Ranking 4 shapes of H₇⁶⁺

Shape I: Sites 1–7 are fixed in the xy plane at (0,1), (1,0), (1,2), (2,1), (3,0), (4,1) and (6,1), with x in units of 1.1 and y in units of 1.1√3.
Shape II: Sites 1–7 are fixed in the xy plane at (0,1), (0,3), (1,0), (1,2), (2,1), (3,2) and (5,2), with x in units of 1.1 and y in units of 1.1√3.
Shape III: Sites 1–7 are fixed in the xy plane at (0,1), (1,2), (2,1), (3,0), (3,2), (5,0) and (6,1), with x in units of 1.1 and y in units of 1.1√3.
Shape IV: Sites 1–7 are fixed in the xy plane at (0,1), (1,0), (1,2), (2,3), (3,2), (4,1) and (5,2), with x in units of 1.1 and y in units of 1.1√3.
Each site holds a proton. An electron in ℝ³ has H = −½Δ − Σ Zᵢ/rᵢ in atomic units, Zᵢ being the 7 charges and rᵢ its distances to them. How do I, II, III and IV rank by the ground energy E, and by E + U with the nuclear repulsion U?

Bounds are rounded outwards (lower ones down, upper ones up). Differences and the percentage come from the printed bounds.

First, each one's point group, its repulsion, and the upper bound from an atomic orbital exp(−Zᵢrᵢ) on the best site:
I (Cs): U = 10/2.2 + 5/√14.52 + 3/4.4 + 2/√33.88 + 1/6.6 is in [7.03455, 7.03456]. Site 4 feels the potential 5/2.2 + 1/4.4 ≈ 2.50, and gives E ≤ −2.91.
II (Cs): U = 9/2.2 + 5/√14.52 + 3/4.4 + 4/√33.88 is in [6.77209, 6.77210]. Site 4 feels the potential 4/2.2 + 1/3.81 + 1/4.4 ≈ 2.31, and gives E ≤ −2.73.
III (Cs): U = 8/2.2 + 6/√14.52 + 3/4.4 + 3/√33.88 + 1/6.6 is in [6.55969, 6.55970]. Site 3 feels the potential 4/2.2 + 1/3.81 + 1/4.4 ≈ 2.31, and gives E ≤ −2.73.
IV (Cs): U = 8/2.2 + 5/√14.52 + 5/4.4 + 3/√33.88 is in [6.60029, 6.60030]. Site 5 feels the potential 4/2.2 + 1/3.81 + 1/4.4 ≈ 2.31, and gives E ≤ −2.73.

By Lieb's monotonicity theorem, E can't fall if none of the 21 distances shrinks. No matching of equal nuclei does that for any two of I, II, III and IV.

Write E = −k²/2. Relative to −½Δ + k²/2, each k/rᵢ has the eigenvalue 1/n on the nth shell of Sturmians (hydrogen orbitals with exponent k) about its site. Raising these to 1/(N+1) past shell N can only strengthen the attraction, and dropping them only weaken it, so finite matrices enclose E (Birman–Schwinger). The table has these enclosures, and how many of the 6 pairs they order.
N | I | II | III | IV | by E | by E+U | time
2 | [−4.59, −1.72] | [−4.58, −1.67] | [−4.57, −1.59] | [−4.57, −1.56] | 0 | 0 | 80 ms
4 | [−3.23, −2.63] | [−3.17, −2.51] | [−3.09, −2.36] | [−3.07, −2.38] | 0 | 0 | 0.1 s
6 | [−3.10, −2.93] | [−3.03, −2.87] | [−2.90, −2.71] | [−2.90, −2.75] | 2 | 3 | 0.3 s
9 | [−3.063, −3.039] | [−2.999, −2.975] | [−2.863, −2.834] | [−2.872, −2.846] | 5 | 6 | 3.1 s

N = 9 leaves open III/IV in E. The ground state is invariant under its point group, and the same shells give a floor ρ under the second invariant level. So an invariant Gaussian trial function with variance σ² has Temple's E ≥ ⟨H⟩ − σ²/(ρ − ⟨H⟩).
III: 574 functions (28 s) give E ≤ ⟨H⟩ ≤ −2.853284 and σ² ≤ 7.25×10⁻⁵; with ρ = −2.5, E(III) ≥ −2.853284 − 7.25×10⁻⁵/0.353284 ≥ −2.85349.
IV: 574 functions (28 s) give E ≤ ⟨H⟩ ≤ −2.862550 and σ² ≤ 6.42×10⁻⁵; with ρ = −2.54, E(IV) ≥ −2.862550 − 6.42×10⁻⁵/0.32255 ≥ −2.86275.

With the best bounds above, the differences in E are II − I in [0.040, 0.088], IV − II in [0.112, 0.137] and III − IV in [0.00906, 0.00947]. So I < II < IV < III. The widest enclosure is 13% of the least difference between I and III, 0.18551. The differences in E + U are IV − III in [0.03112, 0.03155], II − IV in [0.035, 0.060] and I − II in [0.174, 0.223]. So III < IV < II < I.